Building Bazley's bound for ¹A₁, ³B₂ and ³A₁ in two electrons on three charges 2/3 (isosceles triangle with apex angle 90°, R = 4 bohr)

Two electrons move in the continuum around fixed point charges: X(1) and X(3) are each a distance R from X(2), at an angle of 90°, where R = 4. In atomic units Ĥ = h₁ + h₂ + 1/r₁₂, with h = −∇²/2 − (2/3)/r_X(1) − (2/3)/r_X(2) − (2/3)/r_X(3). Energies omit the Coulomb energy among the centres, 2·(4/9)/4 + (4/9)/5.657 ≈ 0.301. The point group is C2v, with X(1) at (0, 2.83, −0.94), X(2) at (0, 0, 1.89) and X(3) at (0, −2.83, −0.94). In each of the sectors ¹A₁ (totally symmetric), ³B₂ (transforming like y) and ³A₁, the levels are E₀ ≤ E₁ ≤ …, with each multiplet counted once. Which configurations carry the lower bound on E₀?

Bounds are rounded outwards (lower ones down, upper ones up). Gaps and percentages come from the printed numbers.

The states of h below −0.095 are counted by the eigenvalues above 1 of its Birman–Schwinger kernel. Expanding that in 1518 Sturmians, with a bound on the rest, shows that eigenvalue number 30 is at most 0.977, so there are only 29: 12×a₁ + 7×b₂ + 7×b₁ + 3×a₂. Gaussian orbitals |i⟩ approximate those, and 5×a₁ + 3×b₂ + a₂ + b₁ more, marked °, allow for correlation. Bounds on their residuals prove h ≥ Σ eᵢ|i⟩⟨i| − 0.095(1 − P), where P projects on all 39. These are the main ones used below, with their radius about the centre of charge, their mean inverse distance from each kind of centre (which shows where they sit) and their e:

orbital | √⟨r²⟩ | ⟨1/r_X(1)⟩ | ⟨1/r_X(2)⟩ | e
1a₁ | 2.80 | 0.34 | 0.53 | −0.5970
1b₂ | 3.66 | 0.46 | 0.26 | −0.4749
2a₁ | 3.58 | 0.35 | 0.49 | −0.4283
1b₁ | 4.49 | 0.23 | 0.26 | −0.3086
3a₁ | 5.4 | 0.24 | 0.24 | −0.2674
4a₁ | 6.2 | 0.21 | 0.18 | −0.2387
2b₂ | 5.6 | 0.22 | 0.24 | −0.2339
5a₁ | 6.5 | 0.18 | 0.21 | −0.1990
3b₂ | 7.9 | 0.18 | 0.15 | −0.1974
7a₁ | 10 | 0.14 | 0.14 | −0.1453
13a₁° | 7.5 | 0.27 | 0.28 | −0.0830
10b₂° | 8.0 | 0.33 | 0.20 | −0.0323
17a₁° | 7.7 | 0.24 | 0.48 | −0.0246

Without repulsion a configuration has its bare energy, the sum of its e. A state with an electron outside P is only known to lie above −0.5970 − 0.095 = −0.6920, a ceiling on every bound from these orbitals. Bazley's projection restores part of the repulsion: by Cauchy–Schwarz, 1/r₁₂ is at least the operator that is (Q r₁₂ Q)⁻¹ on a set Q of configurations and 0 elsewhere, so that replacement lowers every level. A bound is set either by an eigenvalue of the matrix inside Q or by something left outside. Q starts from the lowest configuration. Each later step adds the lowest one outside if that holds the bound down, and otherwise the one that gains most at that step. The first few give a certificate: with their bare energies D on a diagonal and a rounded matrix M ≥ Q r₁₂ Q, completing squares in D + M⁻¹ − x leaves as many negative ones as there are eigenvalues below x. That is done with the exact M⁻¹ and shown rounded, without terms under 0.0005, and rounding M and x can leave it a little below the table's row for the same configurations. The conclusions use each table's last row, and not these short certificates.

¹A₁ has 17·18/2 (a₁⊗a₁) + 10·11/2 (b₂⊗b₂) + 8·9/2 (b₁⊗b₁) + 4·5/2 (a₂⊗a₂) = 254 configurations. From above, 256 correlated Gaussians give −0.9067, which leaves 0.2873 to recover from bare (1a₁)².

added to Q | its bare energy | bound set by | E₀ ≥ | recovered
(1a₁)² | −0.5970 − 0.5970 = −1.1940 | 1a₁ 2a₁ | −1.0253 | 58.7%
1a₁ 2a₁ | −0.5970 − 0.4283 = −1.0253 | (1b₂)² | −0.9498 | 85.0%
(1b₂)² | −0.4749 − 0.4749 = −0.9498 | Q's matrix | −0.9186 | 95.9%
1a₁ 3a₁ | −0.5970 − 0.2674 = −0.8644 | Q's matrix | −0.9172 | 96.3%
1a₁ 4a₁ | −0.5970 − 0.2387 = −0.8357 | Q's matrix | −0.9163 | 96.7%
(2a₁)² | −0.4283 − 0.4283 = −0.8566 | Q's matrix | −0.9155 | 96.9%
(1b₁)² | −0.3086 − 0.3086 = −0.6172 | Q's matrix | −0.9149 | 97.1%
all 254 |  | Q's matrix | −0.9104 | 98.7%

For the first four, with x = −0.92:

rows of M | rows of M⁻¹, to four decimals | diagonal of D + M⁻¹ − x
3.57  −0.56  0.76  −0.66 | 0.2993  0.0359  −0.0373  0.0305 | 0.0253
−0.56  3.56  −0.97  0.12 | 0.0359  0.3026  0.0597  0.0062 | 0.1973
0.76  −0.97  4.54  −0.77 | −0.0373  0.0597  0.2442  0.0290 | 0.2144
−0.66  0.12  −0.77  5.39 | 0.0305  0.0062  0.0290  0.1933 | 0.2489

The quadratic form is about 0.249(v₄ + 0.123v₁ + 0.025v₂ + 0.116v₃)² + 0.211(v₃ − 0.193v₁ + 0.279v₂)² + 0.181(v₂ + 0.258v₁)² + 0.0017v₁². Outside Q nothing is below (2a₁)² at −0.8566, so E₀ ≥ −0.92, against the table's −0.9172.

³B₂ has 17·10 (a₁⊗b₂) + 8·4 (b₁⊗a₂) = 202 configurations. From above, 256 correlated Gaussians give −0.8660, which leaves 0.2059 to recover from bare 1a₁ 1b₂.

added to Q | its bare energy | bound set by | E₀ ≥ | recovered
1a₁ 1b₂ | −0.5970 − 0.4749 = −1.0719 | 1b₂ 2a₁ | −0.9032 | 81.9%
1b₂ 2a₁ | −0.4749 − 0.4283 = −0.9032 | Q's matrix | −0.8756 | 95.3%
1b₂ 3a₁ | −0.4749 − 0.2674 = −0.7423 | Q's matrix | −0.8729 | 96.6%
1a₁ 3b₂ | −0.5970 − 0.1974 = −0.7944 | Q's matrix | −0.8722 | 97.0%
1a₁ 10b₂° | −0.5970 − 0.0323 = −0.6293 | Q's matrix | −0.8715 | 97.3%
1b₂ 13a₁° | −0.4749 − 0.0830 = −0.5579 | Q's matrix | −0.8711 | 97.5%
1b₂ 7a₁ | −0.4749 − 0.1453 = −0.6202 | Q's matrix | −0.8704 | 97.9%
all 202 |  | Q's matrix | −0.8677 | 99.2%

For the first three, with x = −0.874:

rows of M | rows of M⁻¹, to four decimals | diagonal of D + M⁻¹ − x
5.09  −0.56  −0.99 | 0.2044  0.0187  0.0303 | 0.0065
−0.56  5.41  0.44 | 0.0187  0.1876  −0.0100 | 0.1584
−0.99  0.44  6.41 | 0.0303  −0.0100  0.1614 | 0.2931

The quadratic form is about 0.293(v₃ + 0.103v₁ − 0.034v₂)² + 0.158(v₂ + 0.125v₁)² + 0.0009v₁². Outside Q nothing is below 1a₁ 2b₂ at −0.8309, so E₀ ≥ −0.874, against the table's −0.8729.

³A₁ has 17·16/2 (a₁⊗a₁) + 10·9/2 (b₂⊗b₂) + 8·7/2 (b₁⊗b₁) + 4·3/2 (a₂⊗a₂) = 215 configurations. From above, 256 correlated Gaussians give −0.8031, which leaves 0.2222 to recover from bare 1a₁ 2a₁.

added to Q | its bare energy | bound set by | E₀ ≥ | recovered
1a₁ 2a₁ | −0.5970 − 0.4283 = −1.0253 | 1a₁ 3a₁ | −0.8644 | 72.4%
1a₁ 3a₁ | −0.5970 − 0.2674 = −0.8644 | 1a₁ 4a₁ | −0.8357 | 85.3%
1a₁ 4a₁ | −0.5970 − 0.2387 = −0.8357 | Q's matrix | −0.8142 | 95.0%
2a₁ 4a₁ | −0.4283 − 0.2387 = −0.6670 | Q's matrix | −0.8130 | 95.5%
2a₁ 3a₁ | −0.4283 − 0.2674 = −0.6957 | Q's matrix | −0.8123 | 95.9%
1a₁ 17a₁° | −0.5970 − 0.0246 = −0.6216 | Q's matrix | −0.8117 | 96.1%
1b₂ 2b₂ | −0.4749 − 0.2339 = −0.7088 | Q's matrix | −0.8112 | 96.4%
all 215 |  | Q's matrix | −0.8057 | 98.8%

For the first four, with x = −0.815:

rows of M | rows of M⁻¹, to four decimals | diagonal of D + M⁻¹ − x
4.75  −0.06  −0.25  −0.61 | 0.2133  0.0015  0.0078  0.0185 | 0.0030
−0.06  5.65  −0.31  0.37 | 0.0015  0.1781  0.0088  −0.0096 | 0.1287
−0.25  −0.31  6.50  0.16 | 0.0078  0.0088  0.1546  −0.0033 | 0.1339
−0.61  0.37  0.16  6.94 | 0.0185  −0.0096  −0.0033  0.1463 | 0.2943

The quadratic form is about 0.294(v₄ + 0.063v₁ − 0.033v₂ − 0.011v₃)² + 0.134(v₃ + 0.060v₁ + 0.065v₂)² + 0.128(v₂ + 0.012v₁)² + 0.0014v₁². Outside Q nothing is below 1a₁ 5a₁ at −0.7960, so E₀ ≥ −0.815, against the table's −0.8130.

Taking out of the full Q every configuration with an orbital of one symmetry lowers the bounds by:

orbitals | ¹A₁ | ³B₂ | ³A₁
a₁ | 0.2836 (to bare (1a₁)²) | 0.2042 (to bare 1a₁ 1b₂) | 0.2196 (to bare 1a₁ 2a₁)
b₂ | 0.0394 (to bare (1b₂)²) | 0.2042 (to bare 1a₁ 1b₂) | 0.0017
b₁ | 0.0011 | 0.0004 | 0.0005
a₂ | 0.0001 | 0.0004 | under 0.0001

The full bounds took 23 s. In the vector that attains each (uncertified), the slack comes from the projected repulsion and from replacing h by e. Those two parts reach from the unrounded bound up to that vector's own true energy, and so need not add up to the gap to the Gaussians' upper bound. That gap is also given relative to the ionization energy (the ion's ground energy, from a separate trial function, less this level's upper bound: −0.597 + 0.906 = 0.309 for ¹A₁, −0.597 + 0.866 = 0.269 for ³B₂, −0.597 + 0.803 = 0.206 for ³A₁).

sector | leading weights | true − projected repulsion | ⟨h₁ + h₂⟩ − bare | gap
¹A₁ | (1a₁)² 0.805, (1b₂)² 0.075, 1a₁ 2a₁ 0.063 | 0.2380 − 0.2339 = 0.0041 | 0.0011 | 0.0037 (1.2%)
³B₂ | 1a₁ 1b₂ 0.951, 1b₂ 2a₁ 0.018, 1b₂ 3a₁ 0.014 | 0.1916 − 0.1906 = 0.0010 | 0.0010 | 0.0017 (0.63%)
³A₁ | 1a₁ 2a₁ 0.948, 1a₁ 6a₁ 0.013 | 0.2055 − 0.2040 = 0.0015 | 0.0016 | 0.0026 (1.3%)